Cutting a C₂₃H₁₇ radical with four hexagons into fragments: lower bounds in the Hubbard model

The molecule is C₂₃H₁₇, with the SMILES C=Cc1cc([CH]c2ccccc2)cc2cc3ccccc3cc12. Its 23 carbons, numbered in that order, have one π orbital each, and the 26 bonds are 1–2–…–12, 13–14–…–23, 3–23, 5–13, 7–12, 14–23 and 16–21. The Hamiltonian is H = −t Σ hᵢⱼ + U Σ nᵢ↑nᵢ↓, where hᵢⱼ = Σσ (c†ᵢσ cⱼσ + h.c.) hops along a bond. Here t = 1 and U = 2, so energies are in units of t.

We bound E₀, the lowest energy of this finite lattice model with 23 π electrons, using interacting pieces of at most six atoms.

Bounds are rounded outwards (lower ones down, upper ones up), unless marked “about”. Gaps and percentages come from the printed numbers.

From above, the best determinant found gives −19.811 and a matrix-product state of bond dimension 300 gives E₀ ≤ −21.252, with a hopping energy of −29.5. For a lower bound, put xᵢ = nᵢ − 1 and qᵢ = xᵢ²/2. Since Σxᵢ = 0, the on-site terms equal 2Σqᵢ. If H is cut into pieces, E₀ is at least the sum of their lowest eigenvalues, each taken over all electron numbers N and spins S (Anderson's bound).

Start with the bonds. Each term is shared equally among those of the 26 pieces that contain it. Like pieces share a row.

piece | how many | N, S | energy ≥
−h₁₂ + 2q₁ + q₂ | 1 | 2, 0 | −1.3861
−h₂₃ + q₂ + (2/3)q₃ | 15 | 2, 0 | −1.6263
−h₃,₂₃ + (2/3)(q₃ + q₂₃) | 3 | 2, 0 | −1.6943
−h₈₉ + q₈ + q₉ | 7 | 2, 0 | −1.5616

So E₀ ≥ −1.3861 − 15×1.6263 − 3×1.6943 − 7×1.5616 = −41.7947. The pieces' ground states disagree: ⟨q₂⟩ is 0.162 in {1, 2} but 0.199 in {2, 3} (the symmetry-averaged trial state has 0.165). Moving a little of a term to the piece where it contributes the higher energy raises the sum.

The next table tunes the shares, then adds a free-electron piece that spans the whole graph (its minimum is −Σ|one-electron levels|), and then lets overlapping pieces trade terms Sᵢ·Sⱼ, xᵢxⱼ and longer hops that cancel in the sum. A piece that lies inside a larger one is dropped. A linking piece is a bond that those rings miss, with its neighbours if that makes at most six.

pieces | how many | atoms in each | equal | tuned | free piece | trades | gap/hopping energy | seconds
bonds | 26 | 2 | −41.80 | −41.76 | −28.32 | −28.32 | 24% | 5.8
stars (an atom and its neighbours) | 22 | 3–4 | −26.29 | −24.05 | −23.95 | −23.83 | 8.7% | 9.2
connected triples | 36 | 3 | −28.67 | −27.10 | −25.06 | −24.97 | 13% | 15
hexagons with linking pieces | 7 | 5–6 | −25.08 | −24.20 | −23.48 | −23.05 | 6.1% | 19
connected sets of four | 56 | 4 | −28.85 | −23.82 | −23.73 | −22.97 | 5.8% | 63
bonds with all their neighbours | 25 | 4–6 | −26.34 | −23.48 | −23.40 | −22.24 | 3.3% | 58

For the bonds with all their neighbours, the three steps remove 56%, 2% and 23% of the equal shares' gap. The connected sets of four end above the hexagons with linking pieces, although the latter have up to six atoms. Without the free piece, the tuned bonds do worse than simply dropping U, which gives about −31.09.

Here is a whole certificate on the hexagons with linking pieces, with the shares from the column “free piece” rounded. A piece's slack is its mean in the trial state less its bound.

piece | copies | N, S | energy ≥ | slack
−h₁₂ − 0.9h₂₃ − 0.5h₃₄ − 0.4h₃,₂₃ + 2(q₁ + q₂ + q₃) + 0.7q₄ + 0.1q₂₃ | 1 | 5, 1/2 | −2.386 | 0.146
−0.2(h₃₄ + h₄₅ + h₁₄,₂₃) − 0.1h₃,₂₃ − 0.3h₅,₁₃ − 0.4h₁₃,₁₄ + q₄ + 0.1q₅ + 1.8q₁₃ + 1.1q₁₄ + 0.4q₂₃ | 1 | 6, 0 | −1.046 | 0.335
−0.5h₄₅ − 0.6h₅₆ − 0.4h₅,₁₃ − 0.1h₆₇ + 0.3q₄ + 2q₅ + q₆ − 0.1q₇ + 0.2q₁₃ | 1 | 5, 1/2 | −1.225 | 0.179
−0.1h₅₆ − 0.7(h₆₇ + h₇₈ + h₇,₁₂) − 0.1q₅ + q₆ + 2.4q₇ | 1 | tie, 4 to 6 electrons | −1.890 | 0.183
−0.2(h₇₈ + h₇,₁₂) − (h₈₉ + h₉,₁₀ + h₁₀,₁₁ + h₁₁,₁₂) − 0.3q₇ + 2(q₈ + q₉ + q₁₀ + q₁₁ + q₁₂) | 1 | 6, 0 | −3.897 | 0.128
−0.4(h₁₄,₁₅ + h₁₅,₁₆) − 0.2(h₁₄,₂₃ + h₁₆,₂₁) − 0.5(h₂₁,₂₂ + h₂₂,₂₃) + 0.9(q₁₄ + q₂₁) + 2(q₁₅ + q₂₂) + 0.8q₁₆ + 1.5q₂₃ | 1 | 6, 0 | −1.479 | 0.529
−0.5(h₁₆,₁₇ + h₂₀,₂₁) − 0.1h₁₆,₂₁ − (h₁₇,₁₈ + h₁₈,₁₉) − 0.9h₁₉,₂₀ + 1.2q₁₆ + 2(q₁₇ + q₁₈ + q₁₉ + q₂₀) + 1.1q₂₁ | 1 | 6, 0 | −3.279 | 0.291
−0.1(h₂₃ + h₇₈ + h₇,₁₂ + h₁₉,₂₀) − 0.3(h₃₄ + h₄₅ + h₅₆ + h₅,₁₃) − 0.5(h₃,₂₃ + h₁₆,₁₇ + h₂₀,₂₁ + h₂₁,₂₂ + h₂₂,₂₃) − 0.2h₆₇ − 0.6(h₁₃,₁₄ + h₁₄,₁₅ + h₁₄,₂₃ + h₁₅,₁₆) − 0.7h₁₆,₂₁ | 1 | free | −8.334 | 0.491

So E₀ ≥ −2.386 − 1.046 − 1.225 − 1.890 − 3.897 − 1.479 − 3.279 − 8.334 = −23.536. The slacks add up to 2.282, which is this certificate's gap up to rounding, and 23% of that lies in the piece on {14, 15, 16, 21, 22, 23}. The best entry in the table of all the cuts gives −22.24 ≤ E₀ ≤ −21.252.